Matching powers in a factorization for a quartic potential in two dimensions

(a) A particle in two dimensions has H = −∇² + V with V = 9r⁴/4 − 3r³/2 + r²/4 − 21r/2 (ħ²/2m = 1). E₀ is its lowest energy with angular momentum ℓ = 2. Choose the factorization so as to cancel as much of V as possible. Does it give E₀ exactly?
(b) As in (a), with V = 9r⁴/4 − 3r³/2 + r²/4 − 27r/2 and ℓ = 3.

Bounds are rounded outwards (lower ones down, upper ones up). Percentages come from the rounded numbers as printed.

(a) Writing ψ = r²e^(2iθ)f(r) makes f a radial function in 6 dimensions, with ∇²f = f″ + 5f′/r and weight r⁵.

For real W(r), integrating ‖f′ + Wf‖² by parts gives H = A†A + U, with A = d/dr + W and U = V + div W − W², where div W = W′ + 5W/r (it is enough to treat f that vanish near r = 0). As A†A ≥ 0, E₀ ≥ inf U, and a number lies under U if the difference can be written with no negative term. Take W = ar² + br, and cancel the coefficients in U of
  r⁴: 9/4 − a² = 0, take a = 3/2
  r³: −2ab − 3/2 = −3b − 3/2 = 0, so b = −1/2

With W = 3r²/2 − r/2,
  div W = 21r/2 − 3 and W² = 9r⁴/4 − 3r³/2 + r²/4
  U = −3
is constant. A annihilates χ = exp(−∫W), and χ = e^(r²/4 − r³/2) has finite energy. So E₀ = −3 exactly.

For comparison: take f = (1 − r/3)φ with φ = r^(9/2) e^(−5r), so that f′/φ = 5r/3 − 41/6 + 9/(2r). Averaging over the normalized φ², ⟨rⁿ⁺¹⟩/⟨rⁿ⟩ = (n + 15)/10, so ⟨1/r²⟩ = 50/91, ⟨1/r⟩ = 5/7, ⟨r⟩ = 3/2, ⟨r²⟩ = 12/5, ⟨r³⟩ = 102/25, ⟨r⁴⟩ = 918/125, ⟨r⁵⟩ = 8721/625 and ⟨r⁶⟩ = 17442/625. Then
  norm = ⟨r²/9 − 2r/3 + 1⟩ = 4/15 − 1 + 1 = 4/15
  kinetic = ⟨25r²/9 − 205r/9 + 2221/36 − 123/(2r) + 81/(4r²)⟩ = 20/3 − 205/6 + 2221/36 − 615/14 + 2025/182 = 4561/3276
  potential = ⟨r⁶/4 − 5r⁵/3 + 59r⁴/18 − 17r³/6 + 29r²/4 − 21r/2⟩ = 8721/1250 − 2907/125 + 3009/125 − 289/25 + 87/5 − 63/4 = −5293/2500
and E₀ ≤ (4561/3276 − 5293/2500)/(4/15) < −2.718. That is too high by 3.9% of the height above the bottom of the well (7.18).

(b) Writing ψ = r³e^(3iθ)f(r) makes f a radial function in 8 dimensions, with ∇²f = f″ + 7f′/r and weight r⁷.

For real W(r), integrating ‖f′ + Wf‖² by parts gives H = A†A + U, with A = d/dr + W and U = V + div W − W², where div W = W′ + 7W/r (it is enough to treat f that vanish near r = 0). Take W = ar² + br, and cancel the coefficients in U of
  r⁴: 9/4 − a² = 0, take a = 3/2
  r³: −2ab − 3/2 = −3b − 3/2 = 0, so b = −1/2

With W = 3r²/2 − r/2,
  div W = 27r/2 − 4 and W² = 9r⁴/4 − 3r³/2 + r²/4
  U = −4
is constant. A annihilates χ = exp(−∫W), and χ = e^(r²/4 − r³/2) has finite energy. So E₀ = −4 exactly.

For comparison: the state f = e^(−a²r²/2) has ⟨rⁿ⁺²⟩/⟨rⁿ⟩ = (n + 8)/(2a²) and ⟨r⟩ = 35√π/(32a), and kinetic energy 4a². So ⟨H⟩ = 4a² + 45/a⁴ − 945√π/(128a³) + 1/a² − 945√π/(64a), which has a minimum near a = 1.39, and a = 4/3 gives E₀ ≤ 64/9 + 3645/256 − 25515√π/8192 + 9/16 − 2835√π/256 < −3.237. That is too high by 7.6% of the height above the bottom of the well (10.0).